The 5pσ level of LiH³⁺ at R = 5 bohr

An electron in ℝ³ has H = −½Δ − 3/r_A − 1/r_B in atomic units, with A and B fixed 5 apart. In ξ = (r_A+r_B)/5 and η = (r_B−r_A)/5, 5pσ has axial angular momentum m = 0, 3 nodes in ξ and one node in η. We enclose the 5pσ eigenvalue E.

Bounds are rounded outwards (lower ones down, upper ones up). Gaps and percentages come from the printed numbers, unless stated otherwise.

At R = 0 the level is the 5p state of charge 4, at −8/25. 4sσ and 5pσ never cross, so at large R they end at −9/32 (n = 4 on A) and −9/50 (n = 5 on A), 5pσ with parabolic numbers n₁ = 3, n₂ = 1.

With E = −(2/25)p², 2r_Ar_B(H−E) splits into
X = −∂(ξ²−1)∂ + p²(ξ²−1) − 20ξ on ξ > 1 and Y = −∂(1−η²)∂ + p²(1−η²) − 10η on |η| < 1.
Let α be X's fourth eigenvalue, and β Y's second. Both grow with p, and they cancel at the p of 5pσ. So any p and λ with α ≥ λ ≥ −β prove E ≥ −(2/25)p², and the reverse inequalities prove the reverse.

For a lower bound take p = 1.87 and λ = −3.5, and put ν = 20/2p = 1000/187 and x = 3.74(ξ−1). Expand in Laguerre functions, f = e^(−x/2) Σ cₖLₖ(x). X is the diagonal 7.48(k+1/2) − ν(ν−1) − 20, plus D†D with D = x d/dx + x/2 − 813/187. D†D is a sum of squares that link neighbouring k. Dropping the squares that reach k ≥ 5 can only lower X + 3.5. It leaves a diagonal tail ≥ 1.39 and this form, exact in the proof and rounded here:
−36.01c₀² − 28.53c₁² − 21.05c₂² − 13.57c₃² − 6.089c₄² + (4.348c₀ + c₁)² + (3.348c₁ + 2c₂)² + (2.348c₂ + 3c₃)² + (1.348c₃ + 4c₄)².
Gaussian elimination, here and below on the exact form, gives the pivots −17.1 (c₀), −15.2 (c₁), −8.59 (c₂), 3.02 (c₃), 0.288 (c₄). Each negative one counts an eigenvalue under λ, and with 3 negative pivots, α ≥ −3.5.

On series Σ (2l+1)uₗPₗ(η) of Legendre polynomials, Y − 3.5 has the form Σ [(2l+1)(l²+l−13.5)uₗ² + 10(l+1)(uₗ−uₗ₊₁)² + 3.4969(l+1)(l+2)(uₗ−uₗ₊₂)²/(2l+3)]. Dropping the squares that reach l ≥ 5 leaves a tail ≥ 16.5 and this symmetric 5×5 band matrix:
l | diagonal | to l+1 | to l+2 | pivot
0 | −1.169 | −10 | −2.331 | −1.17
1 | −0.3037 | −20 | −4.196 | 85.3
2 | 20.83 | −30 | −5.995 | 25.5
3 | 63.70 | −40 | – | 28.2
4 | 104.5 | – | – | 24.4
With one negative pivot, β ≥ 3.5 and E ≥ −(2/25)(1.87)² ≥ −0.2798.

For an upper bound keep every square, but set the coefficients with k ≥ 5 or l ≥ 5 to zero, which can only raise α and β. At p = 1.84, λ = −4.2 and ν = 125/23, X + 4.2 gives
−36.22c₀² − 28.86c₁² − 21.50c₂² − 14.14c₃² − 6.782c₄² + (4.435c₀ + c₁)² + (3.435c₁ + 2c₂)² + (2.435c₂ + 3c₃)² + (1.435c₃ + 4c₄)² + (0.4348c₄)²,
with pivots −16.6 (c₀), −14.9 (c₁), −8.40 (c₂), 3.27 (c₃), −0.675 (c₄), so α < −4.2. Y − 4.2 gives Σ [(2l+1)(l²+l−14.2)uₗ² + 10(l+1)(uₗ−uₗ₊₁)² + 3.3856(l+1)(l+2)(uₗ−uₗ₊₂)²/(2l+3)]:
l | diagonal | to l+1 | to l+2 | pivot
0 | −1.943 | −10 | −2.257 | −1.94
1 | −2.537 | −20 | −4.063 | 48.9
2 | 17.06 | −30 | −5.804 | 18.2
3 | 66.19 | −40 | – | 14.2
4 | 157.2 | – | – | −18.9
With 2 negative pivots, β < 4.2 and E < −0.2708.

Keeping N Laguerre and L Legendre terms, and tuning p, gives these bounds on E. The spreads are the distances between the two bounds on α, and on β, at the true p.
N | L | α spread | β spread | lower | upper | gap/(−E) | time
0 | 0 | – | – | −0.588 | none | – | 5 ms
5 | 3 | 0.03 | 4 | −0.296 | −0.256 | 15% | 8 ms
5 | 5 | 0.03 | 0.5 | −0.2771 | −0.2722 | 1.8% | 7 ms
5 | 7 | 0.03 | 0.003 | −0.27298 | −0.27270 | 0.10% | 8 ms
6 | 7 | 0.0003 | 0.003 | −0.272970 | −0.272939 | 0.011% | 8 ms
8 | 9 | 1×10⁻⁶ | 3×10⁻⁶ | −0.272943411 | −0.272943371 | 1.5×10⁻⁵% | 9 ms
10 | 11 | 1×10⁻⁸ | 9×10⁻¹⁰ | −0.27294337947 | −0.27294337933 | 5.1×10⁻⁸% | 7 ms
The first row, with no squares, solves 14p + 10/p − 100/p² = 28. With long cuts but one whole group of squares omitted, the bound is −0.398 without 10(1−η) (46% too low), −0.390 without D†D (43% too low) and −0.299 without p²(1−η²) (9.5% too low).

Uncertified, the eigenfunctions of X and Y for 5pσ have ⟨ξ⟩ = 2.525, ⟨ξ²⟩ = 8.906, ⟨η⟩ = 0.340 and ⟨η²⟩ = 0.299. So ⟨1/r_A⟩ = (2/5)(2.525 + 0.340)/(8.906 − 0.299) = 0.133, ⟨1/r_B⟩ = (2/5)(2.525 − 0.340)/(8.906 − 0.299) = 0.102. Their unrounded values give ⟨−½Δ⟩ = 0.228 and, by the virial theorem, dE/dR = 0.0090.

Stretching LiH³⁺ in 5pσ, cuts that reach a gap of 0.01% before rounding give:
R | p | N | L | E
2.5 | 0.98 | 7 | 6 | [−0.30446, −0.30444]
5 | 1.8 | 6 | 8 | [−0.27295, −0.27294]
8 | 2.8 | 6 | 9 | [−0.25247, −0.25246]
12 | 4.1 | 6 | 10 | [−0.23631, −0.23629]
20 | 6.6 | 6 | 12 | [−0.21900, −0.21898]
40 | 13 | 6 | 16 | [−0.20202, −0.20200]